Temple and Schur bounds for Ni₆ as a triangle with a dangling site on each vertex

All 6 sites are Ni²⁺ (s = 1). H = Σ J Sᵢ·Sⱼ over 6 bonds (model values, cm⁻¹):
J = 4 on 1–2, 1–3, 1–4, 2–3, 2–5, 3–6
Bound E(S), the lowest energy of total spin S, and find the ground state's spin.

Bounds are rounded outwards (lower ones down, upper ones up), and the squared elements w and the terms of Schur's sum are rounded up. Errors and differences come from the printed numbers.

With S(…) summing spins, H is H₀ = 4 S(1,6)·S₃ + 4 S(1,3,5,6)·S₂ plus V = 4 S₁·S₄ − 4 S₂·S₆. If S(1,6), S(1,3,6), S(1,3,5,6) and S(1,2,3,5,6) have spins a, b, c and d, H₀ has Kambe's levels ε = −2 a(a+1) + 2 b(b+1) − 2 c(c+1) + 2 d(d+1) − 8. Piece by piece,
  4 S₁·S₄ ≥ −4×1×(1 + 1) = −8
  −4 S₂·S₆ ≥ −4×1×1 = −4
So V ≥ −8 − 4 = −12.

By Weyl, a sector's nth level is at least its nth ε − 12; ρ is this bound for n = 2. Its first Kambe state has ⟨H⟩ = η ≥ E, where each bond of V adds J × projection factors × the dot product of the groups it joins. V's squared elements w to other states follow from 6j symbols, and only nonzero ones are listed. Temple gives E ≥ η − Σw/(ρ − η) if η < ρ. The Schur complement gives E ≥ L if L < ρ and Σ w/(ε − 12 − L) ≤ η − L.

S = 0, 15 multiplets: (a, b, c, d) = (2, 1, 2, 1) at ε = −24, (2, 1, 1, 1) at −16, (1, 1, 2, 1) at −16, (2, 2, 2, 1) at −16, …
  η = −24 + 4×(9/16)×(−2) − 4×(3/8)×(−3) = −24, and ρ = −28.
  To (2, 1, 1, 1) at −16: w = (4 + 4)²×15/64 = 15
  To (1, 1, 2, 1) at −16: w = (4 + 4)²×15/64 = 15
  To (2, 2, 1, 1) at −8: w = (4 + 4)²×1/320 = 0.2
  To (1, 2, 2, 1) at −8: w = (4 + 4)²×1/320 = 0.2
  Temple fails, as η ≥ ρ.
  Schur: L = −31.85 works, as 15/3.85 + 15/3.85 + 0.2/11.85 + 0.2/11.85 ≤ 3.897 + 3.897 + 0.017 + 0.017 = 7.828 ≤ 7.85.

S = 1, 36 multiplets: (a, b, c, d) = (2, 1, 2, 1) at ε = −24, (2, 1, 1, 0) at −20, (2, 2, 3, 2) at −20, (1, 0, 1, 0) at −16, …
  η = −24 + 4×(9/16)×(−1) − 4×(3/8)×(−3) = −21.75, and ρ = −32.
  To (2, 1, 1, 0) at −20: w = 4²×5/16 = 5
  To (2, 2, 3, 2) at −20: w = 4²×63/400 = 2.52
  To (1, 0, 1, 0) at −16: w = 4²×25/81 < 4.9383
  To (2, 1, 1, 1) at −16: w = (4 + 2×4)²×15/256 = 8.4375
  To (1, 1, 2, 1) at −16: w = (4 + 2×4)²×15/256 = 8.4375
  To (2, 2, 2, 1) at −16: w = (4 − 2×4)²×27/1280 = 0.3375
  To (2, 1, 2, 2) at −16: w = 4²×27/256 = 1.6875
  To (1, 1, 1, 0) at −12: w = 4²×25/432 < 0.92593
  To (2, 2, 1, 0) at −12: w = 4²×1/240 < 0.066667
  To (1, 0, 1, 1) at −12: w = (4 − 2×4)²×25/432 < 0.92593
  To (1, 2, 3, 2) at −12: w = 4²×7/1200 < 0.093334
  To (1, 1, 1, 1) at −8: w = (4 − 2×4)²×25/2304 < 0.17362
  To (2, 2, 1, 1) at −8: w = (4 + 2×4)²×1/1280 = 0.1125
  To (1, 2, 2, 1) at −8: w = (4 + 2×4)²×1/1280 = 0.1125
  To (2, 1, 1, 2) at −8: w = 4²×1/256 = 0.0625
  To (1, 1, 2, 2) at −8: w = 4²×5/256 = 0.3125
  To (2, 2, 2, 2) at −8: w = 4²×9/1280 = 0.1125
  To (1, 2, 1, 0) at −4: w = 4²×1/6480 < 0.0024692
  To (1, 0, 1, 2) at −4: w = 4²×5/1296 < 0.061729
  To (1, 2, 1, 1) at 0: w = (4 − 2×4)²×1/34560 < 0.00046297
  To (1, 1, 1, 2) at 0: w = 4²×5/6912 < 0.011575
  To (2, 2, 1, 2) at 0: w = 4²×1/19200 < 0.00083334
  To (1, 2, 2, 2) at 0: w = 4²×1/3840 < 0.0041667
  To (1, 2, 1, 2) at 8: w = 4²×1/518400 < 0.000030865
  Temple fails, as η ≥ ρ.
  Schur: L = −33.16 works, as 5/1.16 + 2.52/1.16 + 4.9383/5.16 + 8.4375/5.16 + 8.4375/5.16 + 0.3375/5.16 + 1.6875/5.16 + 0.92593/9.16 + 0.066667/9.16 + 0.92593/9.16 + 0.093334/9.16 + 0.17362/13.16 + 0.1125/13.16 + 0.1125/13.16 + 0.0625/13.16 + 0.3125/13.16 + 0.1125/13.16 + 0.0024692/17.16 + 0.061729/17.16 + 0.00046297/21.16 + 0.011575/21.16 + 0.00083334/21.16 + 0.0041667/21.16 + 0.000030865/29.16 ≤ 4.3104 + 2.1725 + 0.9571 + 1.6352 + 1.6352 + 0.0655 + 0.3271 + 0.1011 + 0.0073 + 0.1011 + 0.0102 + 0.0132 + 0.0086 + 0.0086 + 0.0048 + 0.0238 + 0.0086 + 0.0002 + 0.0036 + 0.0001 + 0.0006 + 0.0001 + 0.0002 + 0.0001 = 11.3952 ≤ 11.41.

S = 2, 40 multiplets: (a, b, c, d) = (2, 1, 2, 1) at ε = −24, (2, 2, 3, 2) at −20, (2, 1, 1, 1) at −16, (1, 1, 2, 1) at −16, …
  η = −24 + 4×(9/16) − 4×(3/8)×(−3) = −17.25, and ρ = −32.
  To (2, 2, 3, 2) at −20: w = 4²×567/2000 = 4.536
  To (2, 1, 1, 1) at −16: w = (4 − 2×4)²×15/256 = 0.9375
  To (1, 1, 2, 1) at −16: w = (4 − 2×4)²×15/256 = 0.9375
  To (2, 2, 2, 1) at −16: w = (4 + 2×4)²×27/1280 = 3.0375
  To (2, 1, 2, 2) at −16: w = 4²×243/1280 = 3.0375
  To (1, 0, 1, 1) at −12: w = (4 + 2×4)²×25/432 < 8.334
  To (1, 2, 3, 2) at −12: w = 4²×21/2000 = 0.168
  To (1, 1, 1, 1) at −8: w = (4 + 2×4)²×25/2304 = 1.5625
  To (2, 2, 1, 1) at −8: w = (4 − 2×4)²×1/1280 = 0.0125
  To (1, 2, 2, 1) at −8: w = (4 − 2×4)²×1/1280 = 0.0125
  To (2, 1, 1, 2) at −8: w = 4²×9/1280 = 0.1125
  To (1, 1, 2, 2) at −8: w = 4²×9/256 = 0.5625
  To (2, 2, 2, 2) at −8: w = 4²×81/6400 = 0.2025
  To (1, 0, 1, 2) at −4: w = 4²×1/144 < 0.1112
  To (1, 2, 1, 1) at 0: w = (4 + 2×4)²×1/34560 < 0.004167
  To (1, 1, 1, 2) at 0: w = 4²×1/768 < 0.02084
  To (2, 2, 1, 2) at 0: w = 4²×3/32000 = 0.0015
  To (1, 2, 2, 2) at 0: w = 4²×3/6400 = 0.0075
  To (1, 2, 1, 2) at 8: w = 4²×1/288000 < 0.00005556
  Temple fails, as η ≥ ρ.
  Schur: L = −32.38 works, as 4.536/0.38 + 0.9375/4.38 + 0.9375/4.38 + 3.0375/4.38 + 3.0375/4.38 + 8.334/8.38 + 0.168/8.38 + 1.5625/12.38 + 0.0125/12.38 + 0.0125/12.38 + 0.1125/12.38 + 0.5625/12.38 + 0.2025/12.38 + 0.1112/16.38 + 0.004167/20.38 + 0.02084/20.38 + 0.0015/20.38 + 0.0075/20.38 + 0.00005556/28.38 ≤ 11.937 + 0.215 + 0.215 + 0.694 + 0.694 + 0.995 + 0.021 + 0.127 + 0.002 + 0.002 + 0.01 + 0.046 + 0.017 + 0.007 + 0.001 + 0.002 + 0.001 + 0.001 + 0.001 = 14.988 ≤ 15.13.

S = 3, 29 multiplets: (a, b, c, d) = (2, 2, 3, 2) at ε = −20, (2, 1, 2, 2) at −16, (1, 2, 3, 2) at −12, (2, 3, 4, 3) at −12, …
  η = −20 + 4×(10/27)×2 − 4×(5/18)×(−4) = −340/27, between −12.593 and −12.592, and ρ = −28.
  To (2, 1, 2, 2) at −16: w = (4 − 3×4)²×7/300 < 1.494
  To (1, 2, 3, 2) at −12: w = (2×4 − 3×4)²×4/243 < 0.2634
  To (2, 3, 4, 3) at −12: w = 4²×10/49 < 3.266
  To (1, 1, 2, 2) at −8: w = (4 + 3×4)²×7/180 < 9.956
  To (2, 2, 2, 2) at −8: w = (4 − 3×4)²×35/2916 < 0.7682
  To (2, 3, 3, 2) at −8: w = (2×4 + 3×4)²×2/729 < 1.098
  To (2, 2, 3, 3) at −8: w = 4²×500/5103 < 1.568
  To (2, 1, 2, 3) at −4: w = 4²×1/1050 < 0.01524
  To (1, 2, 2, 2) at 0: w = (4 + 3×4)²×7/4860 < 0.3688
  To (1, 2, 3, 3) at 0: w = 4²×20/1701 < 0.1882
  To (2, 3, 2, 2) at 4: w = (4 − 3×4)²×1/18225 < 0.003512
  To (1, 1, 2, 3) at 4: w = 4²×1/630 < 0.0254
  To (2, 2, 2, 3) at 4: w = 4²×5/10206 < 0.007839
  To (2, 3, 3, 3) at 4: w = 4²×10/5103 < 0.03136
  To (1, 2, 2, 3) at 12: w = 4²×1/17010 < 0.0009407
  To (2, 3, 2, 3) at 16: w = 4²×2/893025 < 0.00003584
  Temple fails, as η ≥ ρ.
  Schur: L = −28.12 works, as 1.494/0.12 + 0.2634/4.12 + 3.266/4.12 + 9.956/8.12 + 0.7682/8.12 + 1.098/8.12 + 1.568/8.12 + 0.01524/12.12 + 0.3688/16.12 + 0.1882/16.12 + 0.003512/20.12 + 0.0254/20.12 + 0.007839/20.12 + 0.03136/20.12 + 0.0009407/28.12 + 0.00003584/32.12 ≤ 12.45 + 0.064 + 0.793 + 1.227 + 0.095 + 0.136 + 0.194 + 0.002 + 0.023 + 0.012 + 0.001 + 0.002 + 0.001 + 0.002 + 0.001 + 0.001 = 15.004 ≤ 15.527.

Diagonalization certifies −28.5569 ≤ E(0) ≤ −28.5568. Errors from that upper end, relative to η − E ≈ −24 + 28.5568 = 4.5568, with Schur and Ritz keeping the lowest Kambe states exactly:
  Weyl: ≥ −36 (163%)
  1 state: ≥ −31.85 (72%), ≤ −24 (100%)
  4 states: ≥ −31.08 (55%), ≤ −27.14 (31%)
  7 states: ≥ −28.82 (5.8%), ≤ −28.35 (4.5%)
  10 states: ≥ −28.567 (0.22%), ≤ −28.546 (0.24%)
  13 states: ≥ −28.5573 (0.011%), ≤ −28.5562 (0.013%)
With the true second level, about −21.657, in place of ρ, Temple's formula would give −24 − 30.4/2.343 ≈ −36.97, an error of 185%.

For other spins Weyl gives E(4) ≥ −24 from (2, 3, 4, 3), E(5) ≥ −8 from (2, 3, 4, 4), E(6) ≥ 12 from (2, 3, 4, 5). That leaves S = 0, 1 and 2 open. With every sector diagonalized, E(0) ≤ −28.5568 and any other spin has E ≥ −25.874, so 0 is lowest, by at least 2.6828 cm⁻¹.